Replacing the long-range repulsion in the anion of 3,4-dimethylenecyclobutene by a short-range lower bound

The neutral parent is C₆H₆, with the SMILES C=C1C=CC1=C. Its six carbons, numbered in that order, have one π orbital each, and the six bonds are 1–2–3–4–5–6 and 2–5. The Hamiltonian is H = −t Σ hᵢⱼ + U Σ nᵢ↑nᵢ↓ + Σ Vᵢⱼ(nᵢ − 1)(nⱼ − 1), where hᵢⱼ = Σσ (c†ᵢσ cⱼσ + h.c.) hops along a bond. Here t = 2.4 eV and U = 11.13 eV. The geometry is idealized as flat, with bonds of 1.4 Å, regular rings and radial bonds from the rings. The last sum has each pair of atoms once. At r Å apart, Vᵢⱼ is the Mataga–Nishimoto form U/(1 + Ur/14.4) rounded to 0.01 eV, which at the shortest distances gives 5.35 eV at 1.40 Å, 4.40 eV at 1.98 Å and 3.71 eV at 2.59 Å.

E₀ is the lowest energy of this finite Pariser–Parr–Pople model with seven π electrons. How much of the repulsion can a short-range model keep, while staying below it as an operator?

Bounds are rounded outwards (lower ones down, upper ones up), and the uniform repulsion W is rounded down. Errors come from the printed numbers.

Up to one-body terms the repulsion is ½Σᵢⱼ Vᵢⱼnᵢnⱼ, with Vᵢᵢ = U. Its rows for inequivalent atoms are:
atom 1: 11.13, 5.35, 3.71, 3.08, 3.71, 3.08
atom 2: 5.35, 11.13, 5.35, 4.40, 5.35, 3.71
atom 3: 3.71, 5.35, 11.13, 5.35, 4.40, 3.08

Put xᵢ = nᵢ − ρᵢ, with ρ = (1.19, 1.05, 1.26, 1.26, 1.05, 1.19) rounded from the symmetry-averaged density of H's numerical ground state, so that Σxᵢ = 0; all eigenvalues below are on such neutral vectors. If V − W is positive semidefinite on them, dropping ½x·(V − W)x can only lower the energy. This is Onsager's argument, and it leaves the repulsion W and a one-body potential. The simpler model's ground state, tried in the full H, also gives an upper bound. A uniform on-site W can be as large as V's least eigenvalue, 4.602 eV, whose charge pattern is (0.21, −0.58, 0.35, −0.35, 0.58, −0.21). With W = 4.6 eV, the dropped term's mean in H's numerical ground state is spread over V's eigenvectors as follows.

eigenvalue v | ⟨x²⟩ along it | ½(v − 4.6)⟨x²⟩
4.602 | 0.5795 | 0.001
5.801 | 0.4975 | 0.299
5.801 | 0.4220 | 0.253
8.579 | 0.2538 | 0.505
9.207 | 0.1703 | 0.392

A small semidefinite program then chooses, for each of two ranges, a W that is positive semidefinite on neutral vectors and makes that mean nearly least, and V − W ⪰ 0 is checked exactly after rounding. The table has one entry of each symmetry class where some W isn't 0.

atom or pair | V | W on-site | W up to one bond
1 | 11.13 | 6.81 | 7.27
2 | 11.13 | 3.49 | 5.95
3 | 11.13 | 5.33 | 6.58
1–2 | 5.35 | 0 | 1.13
2–3 | 5.35 | 0 | 0.53
2–5 | 5.35 | 0 | 0.52
3–4 | 5.35 | 0 | 1.33

Each interacting model's energy is certified by Cholesky factorization in every spin sector, in about 0.01 s. The best determinant found gives 0.752 eV, which is 1.265 eV above the last row's upper bound. Errors are measured from that bound, as shares of this correlation energy.

W | largest eigenvalue of V − W | dropped term's mean in H's state | Σ⟨nᵢ↑nᵢ↓⟩ in the simpler model | E₀ ≥ | E₀ ≤ | lower bound's error
none (Hartree) | 9.21 | 5.873 | 2.01 | −7.773 | 1.215 | 574%
uniform on-site | 4.61 | 1.450 | 1.65 | −2.096 | −0.351 | 125%
on-site | 3.87 | 1.033 | 1.61 | −1.616 | −0.434 | 87%
up to one bond | 1.64 | 0.345 | 1.59 | −0.869 | −0.503 | 28%
all of V | 0.00 | 0.000 | 1.57 | −0.514 | −0.513 | –

Cutting V off in the fluctuations x, while keeping the one-body potential, isn't safe. Taking U alone or U and the bonds' Vᵢⱼ as W leaves least eigenvalues of −6.53 and −6.37 eV in V − W, and gives energies of about 3.566 and −0.812 eV, the first of which is above E₀.